A particle in a wavy disc with the harmonics 1, 4 and 6

A hard wall follows (1.5ρ cos t, ρ sin t), with ρ = 1 + 0.15 cos t + 0.05 cos 4t + 0.05 cos 6t. Bound the lowest eigenvalue λ of the continuum −∇² inside.

Bounds, including those on the sums u and v, are rounded outwards (lower ones down, upper ones up). Percentages come from the printed bounds.

The area is 1.520625π, so Faber–Krahn gives λ ≥ 3.803. In polar coordinates, these two sums solve −∇²ψ = k²ψ exactly, for k = 2 and 2.08:

u = J₀(2r) + 0.31 J₁(2r) cos θ + 0.55 J₂(2r) cos 2θ + 0.12 J₃(2r) cos 3θ − 0.03 J₄(2r) cos 4θ − 0.38 J₅(2r) cos 5θ + 12 J₆(2r) cos 6θ
v = J₀(2.08r) + 0.37 J₁(2.08r) cos θ + 0.43 J₂(2.08r) cos 2θ + 0.15 J₃(2.08r) cos 3θ − 0.36 J₄(2.08r) cos 4θ − 0.18 J₅(2.08r) cos 5θ + 6.8 J₆(2.08r) cos 6θ

Along the part of the wall that symmetry doesn't repeat, with each term rounded to three decimals and left out if that gives zero:

t | r, θ | u on the wall | v on the wall
0° | 1.875, 0.0° | −0.401 + 0.010 + 0.231 + 0.050 − 0.007 − 0.040 + 0.431 = 0.274 | −0.402 − 0.010 + 0.167 + 0.064 − 0.096 − 0.022 + 0.296 = −0.003
15° | 1.722, 10.1° | −0.372 + 0.049 + 0.240 + 0.039 − 0.004 − 0.018 + 0.137 = 0.071 | −0.390 + 0.038 + 0.181 + 0.051 − 0.059 − 0.010 + 0.095 = −0.094
30° | 1.468, 21.1° | −0.238 + 0.105 + 0.198 + 0.016 + 0.004 − 0.072 = 0.013 | −0.278 + 0.110 + 0.155 + 0.022 − 0.005 + 0.002 − 0.050 = −0.044
45° | 1.346, 33.7° | −0.139 + 0.114 + 0.099 − 0.006 + 0.002 + 0.010 − 0.071 = 0.009 | −0.185 + 0.126 + 0.079 − 0.008 + 0.027 + 0.006 − 0.050 = −0.005
60° | 1.260, 49.1° | −0.058 + 0.100 − 0.035 − 0.022 + 0.002 + 0.003 + 0.022 = 0.012 | −0.107 + 0.113 − 0.028 − 0.030 + 0.030 + 0.002 + 0.016 = −0.004
75° | 1.107, 68.1° | 0.102 + 0.064 − 0.158 − 0.018 − 0.004 + 0.017 = 0.003 | 0.054 + 0.074 − 0.129 − 0.025 − 0.001 − 0.002 + 0.012 = −0.017
90° | 1.000, 90.0° | 0.224 − 0.194 − 0.001 − 0.014 = 0.015 | 0.178 − 0.159 − 0.014 − 0.010 = −0.005
105° | 1.027, 111.9° | 0.193 − 0.066 − 0.145 + 0.015 + 0.003 + 0.011 = 0.011 | 0.147 − 0.078 − 0.119 + 0.021 − 0.001 + 0.002 + 0.008 = −0.020
120° | 1.088, 130.9° | 0.123 − 0.113 − 0.031 + 0.016 + 0.001 − 0.002 + 0.010 = 0.004 | 0.075 − 0.132 − 0.025 + 0.022 + 0.018 − 0.001 + 0.007 = −0.036
135° | 1.076, 146.3° | 0.137 − 0.145 + 0.082 + 0.004 + 0.001 − 0.004 − 0.020 = 0.055 | 0.090 − 0.169 + 0.067 + 0.005 + 0.013 − 0.002 − 0.014 = −0.010
150° | 1.107, 158.9° | 0.103 − 0.160 + 0.162 − 0.009 − 0.001 − 0.015 = 0.080 | 0.054 − 0.186 + 0.132 − 0.012 − 0.002 − 0.001 − 0.011 = −0.026
165° | 1.295, 169.9° | −0.092 − 0.144 + 0.236 − 0.024 − 0.002 + 0.006 + 0.030 = 0.010 | −0.140 − 0.161 + 0.189 − 0.033 − 0.026 + 0.003 + 0.021 = −0.147
180° | 1.425, 180.0° | −0.205 − 0.122 + 0.264 − 0.034 − 0.003 + 0.013 + 0.104 = 0.017 | −0.248 − 0.130 + 0.209 − 0.045 − 0.046 + 0.007 + 0.073 = −0.180

A fine grid with a bound on the second derivative proves u ≥ 0.0025 and v ≤ −0.0012 on the whole wall. As v(0) = 1, a nodal domain of v lies inside, so λ ≤ 2.08² = 4.3264. If u were negative somewhere inside, that nodal domain would have the level 2², and so by Faber–Krahn an area of at least 1.445π. For r ≤ 0.3, |Jₘ(x)| ≤ (x/2)ᵐ/m! gives u ≥ J₀(0.6) − 0.119 > 0. The remaining area 1.430625π is too small. So u is positive, and by Barta λ ≥ 2² = 4. Linear programs for the coefficients, which must leave a margin for the gaps in the grid, give:

highest order | lower | upper | gap/upper | time
0 | 1.64 | 5.85 | 72% | 0.3 s
1 | 2.08 | 5.79 | 64% | 0.4 s
2 | 3.61 | 4.48 | 19% | 0.4 s
4 | 3.77 | 4.47 | 16% | 0.7 s
7 | 4.07 | 4.23 | 3.8% | 1.1 s
11 | 4.09 | 4.21 | 2.9% | 1.5 s
17 | 4.118 | 4.181 | 1.5% | 2.0 s

The best lower bound, 4.118, beats Faber–Krahn by 8.3%.